Quantum Max Cut on a graph with 8 vertices and 13 edges

On 8 qubits, hᵢⱼ = (1 − SWAPᵢⱼ)/2 projects on a singlet. Bound the top eigenvalue λ of Σ hᵢⱼ over the 13 edges 1–2, 1–5, 1–6, 2–3, 2–7, 3–4, 3–5, 4–5, 4–8, 5–6, 5–8, 6–7, 7–8.

Bounds are rounded outwards (lower ones down, upper ones up). Percentages come from the printed bounds, and the share of λ that the matching achieves is rounded down.

Any state's score bounds λ from below. A maximum cut, {1,3,7,8} | {2,4,5,6}, misses 4–5, 5–6, 7–8, and scores 10/2 as a product state. Singlets on the matching 1–6, 2–7, 3–5, 4–8 leave 1/4 on the other edges, and score 4 + 9/4 = 6.25.

From above, a star of d edges has Σh ≤ (d+1)/2, so the positive parts of 2⟨h⟩ − 1 form a fractional matching. Its dual, yᵢ + yⱼ ≥ 1 with y = 1/2 on every vertex, gives λ ≤ (13 + 4)/2 = 8.5.

Squares of Hermitian operators are nonnegative, and expand by h² = h and {hᵢⱼ, hᵢₖ} = (hᵢⱼ + hᵢₖ − hⱼₖ)/2. Images are under (1 6)(2 7)(3 8).
  (10 − 7h₁₂ − 4h₂₃ − 3h₂₇)² = 100 − 66.5h₁₂ − 44h₂₃ − 34.5h₂₇ − 14h₁₃ − 10.5h₁₇ − 6h₃₇, weight 4, 2 images
  (7 − 2h₂₃ − 4(h₃₄ + h₃₅))² = 49 − 16h₂₃ − 28(h₃₄ + h₃₅) − 4(h₂₄ + h₂₅) − 8h₄₅, weight 6, 2 images
  (3 − 2(h₁₅ + h₁₆ + h₅₆))² = 9 − 6(h₁₅ + h₁₆ + h₅₆), weight 45
  (3 − 2(h₃₄ + h₃₅ + h₄₅))² = 9 − 6(h₃₄ + h₃₅ + h₄₅), weight 17, 2 images
The weighted sum is ≥ 0, with constant 2×4×100 + 2×6×49 + 45×9 + 2×17×9 = 2099. Dropping non-edges, each coefficient of −h should reach 270:
  1–2, 6–7: 4×66.5 = 266, short by 4 each
  1–5, 5–6: 45×6 = 270
  1–6: 45×6 = 270
  2–3, 7–8: 4×44 + 6×16 = 272
  2–7: 2×4×34.5 = 276
  3–4, 4–8: 6×28 + 17×6 = 270
  3–5, 5–8: 6×28 + 17×6 = 270
  4–5: 2×6×8 + 2×17×6 = 300
Since h ≤ 1, λ ≤ (2099 + 8)/270 < 7.8038.

Diagonalization certifies 7.28884 ≤ λ ≤ 7.28885. Measured from the lower end, the stars are 17% off and these squares 7.1%. At level k of a hierarchy, a semidefinite program finds the best sum of squares of degree-k polynomials in Paulis or swaps:
  Pauli level 1 (16 moments): λ ≤ 9.4840, 30% off
  swap level 1 (127 moments): λ ≤ 7.3377, 0.67% off
  Pauli level 2 (127 moments, 0.1 s): λ ≤ 7.2961, 0.10% off
  swap level 1 plus products of two edges (335 moments, 0.5 s): λ ≤ 7.28885, <0.001% off

Uncertified ⟨h⟩ at swap level 1 (in brackets, the top eigenstate), for one edge of each symmetry class: 0.80 (0.82) on 1–2, 0.43 (0.41) on 1–5, 0.55 (0.53) on 1–6, 0.51 (0.46) on 2–3, 0.54 (0.54) on 2–7, 0.71 (0.73) on 3–4, 0.64 (0.68) on 3–5, 0.07 (0.01) on 4–5. The relaxation puts 7.527 on the 21 pairs within {1,2,3,5,6,7,8}, where a total spin ≥ 1/2 allows (7 − 1)(7 + 3)/8 = 7.5. That constraint alone gives 7.3354, closing 5% of the gap.

Total spin 4 scores 0. For each lower total spin S, the top eigenvalue, and its bound from swap level 1 with ⟨hS²⟩ = S(S+1)⟨h⟩ imposed:
  S = 3, irrep [7,1], dimension 8 − 1 = 7: x/2 ≈ 3.135, where x⁴ − 15x³ + 78x² − 165x + 120 = 0; bound 3.136
  S = 2, irrep [6,2], dimension 28 − 8 = 20: 5.318; bound 5.370
  S = 1, irrep [5,3], dimension 56 − 28 = 28: 6.527; bound 6.739
  S = 0, irrep [4,4], dimension 70 − 56 = 14: 7.289; bound 7.321
Only S = 0 has a bound reaching λ.

By the printed squares alone, the matching achieves 6.25/7.8038 ≥ 80.0% of λ.